Weighted cluster bounds for the ionic Hubbard model on a two-dimensional net with four-rings, hexagons and three sites per cell at n = 1

Spin-½ electrons move on an infinite two-dimensional lattice with sites A, B and C in each cell. Each cell's bonds, with the far end's cell offset in brackets, are of three types:
  α: A–C, C–A(1,0)
  β: B–C, B–C(1,0)
  γ: B–C(0,1)
Coordination numbers are 2 for A, 3 for B, and 5 for C.

  H = −Σ_bonds t T_ij + Σ_sites [(U/2) q_i² + ε q_i],

with T_ij = Σ_σ (c†_iσ c_jσ + h.c.) and q_i = n_i − 1. Here t = 1 and U = 3; ε = −1 on A and B; ε = 1 on C. There is n = 1 electron per site, and e is the ground-state energy per site. How well do clusters of 2 to 8 sites, and stars, bound e from below?

Bounds are rounded outwards (lower ones down, upper ones up), and levels are rounded down unless marked “about”. Unless stated otherwise, gaps and percentages come from the printed numbers.

Single bonds. Sharing each site's terms equally among its bonds writes H − μ Σ q_i, with μ = −3, as a sum of two-site operators h.
  α, 2 per cell (1 = A, 2 = C): h = −T_12 + 0.75 q_1² + 0.3 q_2² + q_1 + 0.8 q_2. With N = 0 to 4 electrons the lowest levels are −0.75, −0.375 − 0.125√65 ≥ −1.3828, −1.5486, 1.425 − 0.025√1769 ≥ 0.3735 and 2.85.
  β, 2 per cell (1 = B, 2 = C): h = −T_12 + 0.5 q_1² + 0.3 q_2² + (2/3) q_1 + 0.8 q_2. The levels are −2/3, −1/3 − (1/6)√37 ≥ −1.3472, −1.6426, 17/15 − (1/30)√901 ≥ 0.1327 and 34/15.
  γ, 1 per cell (1 = B, 2 = C): the same h as β.
A cell has ⟨Σ q_i⟩ = 0, so e ≥ [2 × (−1.5486) + 2 × (−1.6426) − 1.6426]/3 = −2.6750.

Stars. Give each site its own terms, with μ = −0.5, and half of each of its bonds. Its neighbours then enter through a single orbital 2, with hopping ½√(Σt²).
  A: Σt² = 2 × 1², so h = −√0.5 T_12 + 1.5 q_1² − 0.5 q_1, with lowest levels 2, 1 − 0.5√6 ≥ −0.2248, −0.8794, 0.5 − 0.5√3 ≥ −0.3661 and 1 for N = 0 to 4.
  B: Σt² = 3 × 1², so h = −√0.75 T_12 + 1.5 q_1² − 0.5 q_1, with lowest levels 2, 1 − 0.5√7 ≥ −0.3229, −1.1663, −0.5 and 1 for N = 0 to 4.
  C: Σt² = 5 × 1², so h = −√1.25 T_12 + 1.5 q_1² + 1.5 q_1, with lowest levels 0, −0.5√5 ≥ −1.1181, −1.8592, 1.5 − 0.5√14 ≥ −0.3709 and 3 for N = 0 to 4.
So e ≥ [−0.8794 − 1.1663 − 1.8592]/3 ≥ −1.3017.

Upper bounds come from trial states. Uncorrelated sites, filled at random so as to minimize just the on-site terms, have energy 0. A Hartree–Fock state (local spins up to 0.37, a net spin of 0.17 per site) gives e ≤ −0.9202. Separate strips holding 9/10 of the bonds, in matrix-product states of bond dimension 120, give e ≤ −0.8777. A gap is the distance from a lower bound to −0.9202, relative to the energy 0.9202 gained over the uncorrelated sites.

Anderson's clusters. Averaging a ground state over the lattice's symmetries keeps its energy and gives equivalent terms equal means. So if a cluster operator h has the same total coefficient, for each type of term, as one cell of H − μ Σ q_i, then 3e = ⟨h⟩, which is at least the lowest level λ of h over all sectors of particle number and Sᶻ. Each bound has its own best μ, and a cluster's means refer to a mixture of the lowest states of h with the right density. Several clusters (I, II, …) may share h, and then their λ add. In equal sharing, each of them counts once for every symmetric copy that it has per cell. The table gives the lower bound on e when each total is shared equally, and when the shares are optimized. Sites are named by position, so B10 is site B of cell (1,0).
row | sites | shape | bonds | largest sector | equal weights | optimized | gap | seconds
(a) | B00 C00 A10; B00 A01 C01 | path; path | 1α 1β; 1α 1γ | 9 | −1.9673 | −1.9308 | 110% | <0.1
(b) | B00 C00 C01; C00 A10 C10 | path; path | 1β 1γ; 2α | 9 | −1.9237 | −1.9015 | 107% | 0.1
(c) | B00 B01 C01 A11 | star | 1α 1β 1γ | 36 | −1.5815 | −1.5492 | 68% | <0.1
(d) | B00 C00 C01 A10 | path | 1α 1β 1γ | 36 | −1.8085 | −1.7885 | 94% | <0.1
(e) | B00 C00 C01 A10 C10 | 4-ring, one dangling site | 2α 2β 1γ | 100 | −1.3903 | −1.3663 | 48% | 0.1
(f) | B00 B01 C01 B10 A11 C11 | 4-ring, two dangling sites | 2α 2β 2γ | 400 | −1.2770 | −1.2614 | 37% | 0.4
(g) | A00 B00 C00 C01 A10 C10 | 4-ring, two dangling sites | 3α 2β 1γ | 400 | −1.3901 | −1.3419 | 46% | 0.5
(h) | B00 B01 C01 B10 C10 A11 C11 | 4-ring, two 6-rings | 2α 4β 2γ | 1225 | −1.3730 | −1.2509 | 36% | 1
(i) | B01 C01 B10 A11 B11 C11 A21 | 4-ring, three dangling sites | 3α 3β 1γ | 1225 | −1.2637 | −1.1188 | 22% | 3
(j) | B01 C01 B10 A11 B11 C11 A21 C21 | two 4-rings, one dangling site | 4α 4β 1γ | 4900 | −1.3313 | −1.0987 | 19% | 9
With equal weights (h) and (j) each lose to some smaller cluster. Optimized, (f) with 6 sites beats every equal-weight row. At equal size, optimized (i) beats (h) despite having fewer bonds.

Number the sites as listed, from 1. Row (a) has bonds α 23, β 12 in I and α 23, γ 13 in II. Its optimized weights, at μ = −0.04, round to
  h on I = −1.33 T_23 − 2 T_12 + q_3² + q_1² + q_2² − 0.62 q_3 − 0.62 q_1 + 0.72 q_2.
  h on II = −0.67 T_23 − T_13 + 0.5 q_2² + 0.5 q_1² + 0.5 q_3² − 0.34 q_2 − 0.34 q_1 + 0.32 q_3.
With 0, 1, 2, … electrons the lowest levels are about 3.52, 0.08, −2.79, −3.860, −3.79, −1.06, 2.48 on I; 1.86, 0.10, −1.37, −1.933, −1.928, −0.60, 1.14 on II. The proved minima give e ≥ [−3.8596 − 1.9327]/3 ≥ −1.9308.

Row (e) has bonds α 24 45, β 12 15, γ 13. Its optimized weights, at μ = −0.65, round to
  h = −2(T_24 + T_45)/2 − 2(T_12 + T_15)/2 − T_13 + 1.5 q_4² + 1.5 q_1² + 1.46(q_2² + q_5²)/2 + 0.04 q_3² − 0.35 q_4 − 0.35 q_1 + 0.83(q_2 + q_5)/2 + 0.82 q_3.
The levels are about 3.55, 0.23, −2.63, −3.82, −4.098, −4.100, −3.34, −2.10, −0.71, 2.18, 5.45. The proved minimum gives e ≥ −4.1001/3 = −1.3667. A separate certificate, not shown, has less rounded coefficients, and its own minimum over all particle numbers gives −1.3663.

Row (f) has bonds α 35 56, β 23 26, γ 13 46. Its optimized weights, at μ = −0.09, round to
  h = −2(T_35 + T_56)/2 − 2(T_23 + T_26)/2 − (T_13 + T_46)/2 + 1.5 q_5² + 0.42(q_1² + q_4²)/2 + 1.08 q_2² + 1.5(q_3² + q_6²)/2 − 0.91 q_5 − 0.11(q_1 + q_4)/2 − 0.8 q_2 + 1.09(q_3 + q_6)/2.
The levels are about 5.23, 1.77, −1.19, −2.50, −3.16, −3.62, −3.784, −3.781, −3.68, −2.94, −1.82, 0.80, 3.77. The proved minimum gives e ≥ −3.7840/3 ≥ −1.2614.

Row (i) has bonds α 24 46 67, β 12 16 56, γ 36. In its certificate, at μ = −0.23, h is the sum over rows of the coefficient times the average of the operators.
operators | equal share | mean at equal shares (uncertified) | optimized coefficient, rounded
T_ij on α bonds, total −2:
  T_24 | 1/3 | 1.14 | −0.17
  T_46 | 1/3 | 0.52 | −1.02
  T_67 | 1/3 | 0.74 | −0.81
T_ij on β bonds, total −2:
  T_12 | 1/3 | 1.23 | −0.16
  T_16 | 1/3 | 0.54 | −1.01
  T_56 | 1/3 | 0.81 | −0.83
q_i² on A, total 1.5:
  q_4² | 1/2 | 0.29 | 1.17
  q_7² | 1/2 | 0.12 | 0.33
q_i² on B, total 1.5:
  q_1² | 1/3 | 0.32 | 0.84
  q_3² | 1/3 | 0.33 | 0.44
  q_5² | 1/3 | 0.15 | 0.22
q_i² on C, total 1.5:
  q_2² | 1/2 | 0.41 | −0.15
  q_6² | 1/2 | 0.44 | 1.65
q_i on A, total −0.77:
  q_4 | 1/2 | 0.17 | −0.5
  q_7 | 1/2 | 0.05 | −0.27
q_i on B, total −0.77:
  q_1 | 1/3 | 0.16 | −0.27
  q_3 | 1/3 | 0.14 | −0.33
  q_5 | 1/3 | 0.05 | −0.17
q_i on C, total 1.23:
  q_2 | 1/2 | −0.26 | 0.01
  q_6 | 1/2 | −0.19 | 1.22
The terms that leave no choice add −T_36.
The levels are about 4.81, 1.91, −0.48, −1.63, −2.41, −2.96, −3.348, −3.356, −3.360, −3.342, −3.314, −3.00, −2.52, 0.13, 4.19. The proved minimum gives e ≥ −3.3605/3 ≥ −1.1202. A separate certificate with less rounded coefficients gives −1.1188. Equal weights let ⟨T_12⟩ exceed ⟨T_16⟩ by 0.69, and the optimum brings both to about 0.84.

Reweighting (i) gains 0.1449, or 42% of its gap at equal weights. By the unrounded bounds of separate runs, reweighting only T_ij gives 61% of that gain, only q_i² gives 11% and only q_i gives 3%. Reweighting all but T_ij gives 20%, all but q_i² gives 63% and all but q_i gives 71%.

The gap 0.1986 of (i) splits among the terms of H by the difference of their uncertified means:
term | coefficient per site | mean in the bound | in the best trial state | part of the gap
T_ij on α bonds | −2/3 | 0.786 | 0.745 | 0.027
T_ij on β bonds | −2/3 | 0.838 | 0.733 | 0.070
T_ij on γ bonds | −1/3 | 0.953 | 0.881 | 0.024
q_i² on A | 0.5 | 0.203 | 0.232 | 0.015
q_i² on B | 0.5 | 0.223 | 0.365 | 0.071
q_i² on C | 0.5 | 0.430 | 0.499 | 0.035
q_i on A | −1/3 | 0.115 | 0.104 | 0.004
q_i on B | −1/3 | 0.105 | 0.180 | −0.025
q_i on C | 1/3 | −0.220 | −0.285 | −0.022

Result: −1.0987 ≤ e ≤ −0.9202, a gap of 19%. The lower bound comes from row (j), by a separate certificate that is not shown.